Model of an ion on its carrier and first blue sideband: lowest level of a sector

A doublet (σz = ±1, σ₊ = σ₋† = |↑⟩⟨↓|) couples to an untruncated oscillator a. In units of a's quantum,
H = a†a + 2.5σz + 1.5(σ₊ + σ₋) + (a†σ₊ + aσ₋).
Enclose the lowest energy E among the states that H connects to |0,↑⟩ (no quanta).

Bounds are rounded outwards (lower ones down, upper ones up). Gaps, misses and percentage errors come from the printed numbers.

aσ₋ annihilates |0,↑⟩, and σ₋ and a†σ₊ alternately generate |0,↑⟩, |0,↓⟩, |1,↑⟩, |1,↓⟩, |2,↑⟩, …. In this chain d(n) = ⟨n|H|n⟩ and β(n) = ⟨n−1|H|n⟩², counting sites from 0.
|j,↑⟩: d(2j) = j + 2.5, β(2j) = j.
|j,↓⟩: d(2j+1) = j − 2.5, β(2j+1) = 2.25.
Thus d = 2.5, −2.5, 3.5, −1.5, 4.5, −0.5, 5.5, 0.5, … and β = 0, 2.25, 1, 2.25, 2, 2.25, 3, 2.25, ….

For any weight q > 0, a link can lower the energy by at most qψ(n)² + (β/q)ψ(n−1)², by a completed square. So H ≥ diag R, with R(n) = d(n) − q(n) − β(n+1)/q(n+1) and q(0) = 0. The weights q(2j) = j and q(2j+1) = 0.4 give
R(2j) = j + 2.5 − j − 5.625 = −3.125,
R(2j+1) = j − 2.5 − 0.4 − 1 = j − 3.9.
So R = −3.125, −3.9, −3.125, −2.9, −3.125, … and E ≥ R(1) = −3.9.

Now keep sites 0 to 6 exact. For the tail, q(2j) = 0.8j and q(2j+1) = 1.25 give
R(2j) = j + 2.5 − 0.8j − 1.8 = 0.2j + 0.7,
R(2j+1) = j − 2.5 − 1.25 − 1.25 = j − 5.
Beyond site 6, R(n) ≥ R(7) = −2 ≥ x = −3.108, so there the pivots of H − x, eliminated inwards by p(n) = d(n) − x − β(n+1)/p(n+1), are at least q(n). From q(7) = 1.25, rounding down:
p(6): 8.608 − 2.25/1.25 → 6.808
p(5): 2.608 − 3/6.808 → 2.167
p(4): 7.608 − 2.25/2.167 → 6.569
p(3): 1.608 − 2/6.569 → 1.303
p(2): 6.608 − 2.25/1.303 → 4.881
p(1): 0.608 − 1/4.881 → 0.403
p(0): 5.608 − 2.25/0.403 → 0.024
All are positive, so E ≥ −3.108. The state ψ = (27, −100, 20, −24, 5, −3, 1) has Σψ² = 11740 and Σdψ² = 1822.5 − 25000 + 1400 − 864 + 112.5 − 4.5 + 5.5 = −22528, and the links subtract 2(2700√2.25 + 2000√1 + 480√2.25 + 120√2 + 15√2.25 + 3√3) ≥ 13934, so ⟨H⟩ ≤ (−22528 − 13934)/11740 ≤ −3.105.

The coupling lowers the level by S = d(1) − E ≈ 0.606. Each row is a separate certificate, whose pivots keep more digits than the worked ones.
last site kept | lower (pivots) | upper (chain cut there) | gap/S | time
1 | −4.10 | −2.91 | 2.0 | 2 ms
2 | −4.00 (tail) | −3.05 | 1.6 | 2 ms
4 | −3.1084 | −3.1044 | 0.0066 | 3 ms
5 | −3.1079 | −3.1059 | 0.0033 | 3 ms
7 | −3.106286 | −3.106269 | 2.8e-5 | 3 ms
9 | −3.106273343 | −3.106273247 | 1.6e-7 | 3 ms
(tail): set by the least R further out.

The bound −3.9 misses by 131% of S, of which 16% is ⟨R⟩ − R(1) and 84% the dropped squares. Uncertified, ⟨a†a⟩ ≈ 0.0898 and ⟨σz⟩ ≈ −0.802.

Second-order perturbation theory about site 1 gives −2.5 − 2.25/5 − 1/6 ≈ −3.1167, which is too low by 1.7% of S.

With the couplings scaled by λ, new round weights, and the miss and S taken from each row's upper bound:
λ | bound from the least R | E | its miss/S
0.25 | −2.6250 | [−2.5386, −2.5385] | 225%
0.5 | −2.875 | [−2.654, −2.653] | 145%
1.5 | −5.50 | [−3.84, −3.83] | 126%
2 | −7.50 | [−4.81, −4.80] | 117%
3 | −13.00 | [−7.31, −7.30] | 119%